A sum of squares for the transverse-field Ising model on the complete bipartite graph of 3 + 3 sites

Each site has a spin ½ with Pauli matrices X, Y, Z, and a string is a product of these. Enclose the lowest eigenvalue E₀ of
  (a) H = −Z₁Z₄ − Z₁Z₅ − Z₁Z₆ − Z₂Z₄ − Z₂Z₅ − Z₂Z₆ − Z₃Z₄ − Z₃Z₅ − Z₃Z₆ − 5X₁ − 5X₂ − 5X₃ − 5X₄ − 5X₅ − 5X₆
  (b) H = 3Z₁Z₄ + 3Z₁Z₅ + 3Z₁Z₆ + 3Z₂Z₄ + 3Z₂Z₅ + 3Z₂Z₆ + 3Z₃Z₄ + 3Z₃Z₅ + 3Z₃Z₆ − 5X₁ − 5X₂ − 5X₃ − 5X₄ − 5X₅ − 5X₆
  (c) H = −Z₁Z₄ − Z₁Z₅ − Z₁Z₆ − Z₂Z₄ − Z₂Z₅ − Z₂Z₆ − Z₃Z₄ − Z₃Z₅ − Z₃Z₆ − 2X₁ − 2X₂ − 2X₃ − 2X₄ − 2X₅ − 2X₆

Bounds are rounded outwards (lower ones down, upper ones up). Percentages come from the rounded numbers as printed.

(a) Giving each term its own lowest eigenvalue, E₀ ≥ −39. The aim is to write the energy as a constant plus squares A†A, whose means cannot be negative. H is unchanged by the site permutations (1 4 2 5 3 6) and (1 2). Average the ground state over the group that these generate, and write ≃ between operators that then have equal means. Then H ≃ −9Z₁Z₄ − 30X₁. In A†A, two strings with real coefficients leave a cross term only if they commute, and a relative factor i reverses that. Take
  A₁ = 3Z₁ − 10Z₅ + 10iY₅
    A₁†A₁ = 209 − 60Z₁Z₅ − 200X₅ ≃ 209 − 60Z₁Z₄ − 200X₁
Let W = 3A₁†A₁, and compare it with the energy term by term:
operator | coefficient in W | in 20H
Z₁Z₄ | 3·(−60) = −180 | −180
X₁ | 3·(−200) = −600 | −600
1 | 3·209 = 627 | 0
So 20H ≃ W − 627. As ⟨W⟩ ≥ 0, E₀ ≥ −31.35.

For an upper bound, take the state with X₁ = X₂ = X₃ = X₄ = X₅ = X₆ = 1. Only products of the fixed strings have nonzero means, so ⟨Z₁Z₄⟩ = ⟨Z₁Z₅⟩ = ⟨Z₁Z₆⟩ = ⟨Z₂Z₄⟩ = ⟨Z₂Z₅⟩ = ⟨Z₂Z₆⟩ = ⟨Z₃Z₄⟩ = ⟨Z₃Z₅⟩ = ⟨Z₃Z₆⟩ = 0. This gives ⟨H⟩ = −5 − 5 − 5 − 5 − 5 − 5 = −30.

Hence −31.35 ≤ E₀ ≤ −30, a gap of 4.5% of the trial energy's depth below the spectrum's mean (at 0). Numerically (uncertified) E₀ ≈ −30.4769, so the lower bound has 65% of the slack.

(b) Term by term, E₀ ≥ −57. Average as before. Then H ≃ 27Z₁Z₄ − 30X₁. Take
  A₁ = 9 + Z₁Z₅ − Z₂Z₄ + 6Z₂Z₅ + Z₃Z₄ − 8X₅ + iZ₁Y₅ − 3iZ₂Y₅ + 3iZ₃Y₅ + 2Z₁Z₂ − Z₁Z₃ + 2Z₂Z₃ − Z₄Z₅ − Z₅Z₆
    A₁†A₁ = 214 + 58Z₁Z₅ − 26Z₂Z₄ + 66Z₂Z₅ + 14Z₃Z₄ − 178X₅ + 38Z₁Z₂ − 4Z₁Z₃ + 12Z₂Z₃ − 30Z₄Z₅ − 18Z₅Z₆ − 6Z₁Z₂Z₄Z₅ + 4Z₁Z₃Z₄Z₅ − 26Z₁Z₂X₅ + 22Z₁Z₃X₅ + 68Z₃Z₅ − 8Z₁Z₂Z₃Z₅ − 8Z₁Z₄ − 2Z₁Z₆ + 22Z₂Z₄X₅ + 6Z₁Z₂Z₃Z₄ + 2Z₂Z₄Z₅Z₆ + 8Z₂Z₃Z₄Z₅ + 4Z₂Z₃X₅ − 12Z₂Z₆ − 22Z₃Z₄X₅ − 2Z₃Z₄Z₅Z₆ − 2Z₁Z₄X₅ − 2Z₁X₅Z₆ + 6Z₂X₅Z₆ − 6Z₃X₅Z₆ − 4Z₁Z₂Z₅Z₆ + 2Z₁Z₃Z₅Z₆ − 4Z₂Z₃Z₅Z₆ + 2Z₄Z₆ ≃ 214 + 158Z₁Z₄ − 178X₁ − 2Z₁Z₂Z₃Z₄ − 4Z₁X₂Z₄
Let W = A₁†A₁:
operator | in W | in 6H
Z₁Z₄ | 158 | 162
X₁ | −178 | −180
Z₁Z₂Z₃Z₄ | −2 | 0
Z₁X₂Z₄ | −4 | 0
1 | 214 | 0
So 6H ≃ W − 214 + 4Z₁Z₄ − 2X₁ + 2Z₁Z₂Z₃Z₄ + 4Z₁X₂Z₄. As ⟨W⟩ ≥ 0 and no string's mean exceeds 1 in size, E₀ ≥ (−214 − 4 − 2 − 2 − 4)/6 = −113/3 ≥ −37.6667.

For an upper bound, take these blocks side by side (unnormalized, with Z = 1 on ↑):
  2|↑↑⟩ + |↑↓⟩ + 7|↓↑⟩ + 2|↓↓⟩ on sites 1 and 5, with ⟨X₁⟩ = ⟨X₅⟩ = 16/29, ⟨Z₁⟩ = −24/29, ⟨Z₅⟩ = 24/29, ⟨Z₁Z₅⟩ = −21/29
  2|↑↑⟩ + |↑↓⟩ + 7|↓↑⟩ + 2|↓↓⟩ on sites 2 and 4, with ⟨X₂⟩ = ⟨X₄⟩ = 16/29, ⟨Z₂⟩ = −24/29, ⟨Z₄⟩ = 24/29, ⟨Z₂Z₄⟩ = −21/29
  2|↑↑⟩ + |↑↓⟩ + 7|↓↑⟩ + 2|↓↓⟩ on sites 3 and 6, with ⟨X₃⟩ = ⟨X₆⟩ = 16/29, ⟨Z₃⟩ = −24/29, ⟨Z₆⟩ = 24/29, ⟨Z₃Z₆⟩ = −21/29
A term's mean is the product of its parts' means in the blocks. This gives ⟨H⟩ = 3·(−24/29)·(24/29) + 3·(−21/29) + 3·(−24/29)·(24/29) + 3·(−21/29) + 3·(−24/29)·(24/29) + 3·(−24/29)·(24/29) + 3·(−24/29)·(24/29) + 3·(−24/29)·(24/29) + 3·(−21/29) − 5·(16/29) − 5·(16/29) − 5·(16/29) − 5·(16/29) − 5·(16/29) − 5·(16/29) ≤ −35.3971.

Hence −37.6667 ≤ E₀ ≤ −35.3971, a gap of 6.4% of the trial energy's depth below the spectrum's mean (at 0). Numerically E₀ ≈ −36.3125, so the lower bound has 60% of the slack.

(c) Term by term, E₀ ≥ −21. Average as before. Then H ≃ −9Z₁Z₄ − 12X₁. Take
  A₁ = 12Z₄ − 9Z₂ − 2iY₁ + 4iY₂ − 2iY₃ − 9iY₄ − iY₆
    A₁†A₁ = 331 − 216Z₂Z₄ − 216X₄ − 72X₂ − 16Y₁Y₂ + 8Y₁Y₃ + 36Y₁Y₄ + 4Y₁Y₆ − 16Y₂Y₃ − 72Y₂Y₄ − 8Y₂Y₆ + 36Y₃Y₄ + 4Y₃Y₆ + 18Y₄Y₆ ≃ 331 − 216Z₁Z₄ − 288X₁ − 6Y₁Y₂
Let W = A₁†A₁:
operator | in W | in 24H
Z₁Z₄ | −216 | −216
X₁ | −288 | −288
Y₁Y₂ | −6 | 0
1 | 331 | 0
So 24H ≃ W − 331 + 6Y₁Y₂. Thus E₀ ≥ (−331 − 6)/24 = −337/24 ≥ −14.0417.

For an upper bound, take these blocks side by side:
  5|↑↑⟩ + 2|↑↓⟩ + 2|↓↑⟩ + |↓↓⟩ on sites 1 and 5, with ⟨X₁⟩ = ⟨Z₁⟩ = ⟨X₅⟩ = ⟨Z₅⟩ = 12/17, ⟨Z₁Z₅⟩ = 9/17
  5|↑↑⟩ + 2|↑↓⟩ + 2|↓↑⟩ + |↓↓⟩ on sites 2 and 4, with ⟨X₂⟩ = ⟨Z₂⟩ = ⟨X₄⟩ = ⟨Z₄⟩ = 12/17, ⟨Z₂Z₄⟩ = 9/17
  5|↑↑⟩ + 2|↑↓⟩ + 2|↓↑⟩ + |↓↓⟩ on sites 3 and 6, with ⟨X₃⟩ = ⟨Z₃⟩ = ⟨X₆⟩ = ⟨Z₆⟩ = 12/17, ⟨Z₃Z₆⟩ = 9/17
This gives ⟨H⟩ = −(12/17)·(12/17) − 9/17 − (12/17)·(12/17) − 9/17 − (12/17)·(12/17) − (12/17)·(12/17) − (12/17)·(12/17) − (12/17)·(12/17) − 9/17 − 2·(12/17) − 2·(12/17) − 2·(12/17) − 2·(12/17) − 2·(12/17) − 2·(12/17) = −3771/289 ≤ −13.0484.

Hence −14.0417 ≤ E₀ ≤ −13.0484, a gap of 7.6% of the trial energy's depth below the spectrum's mean (at 0). Numerically E₀ ≈ −13.5836, so the upper bound has 54% of the slack.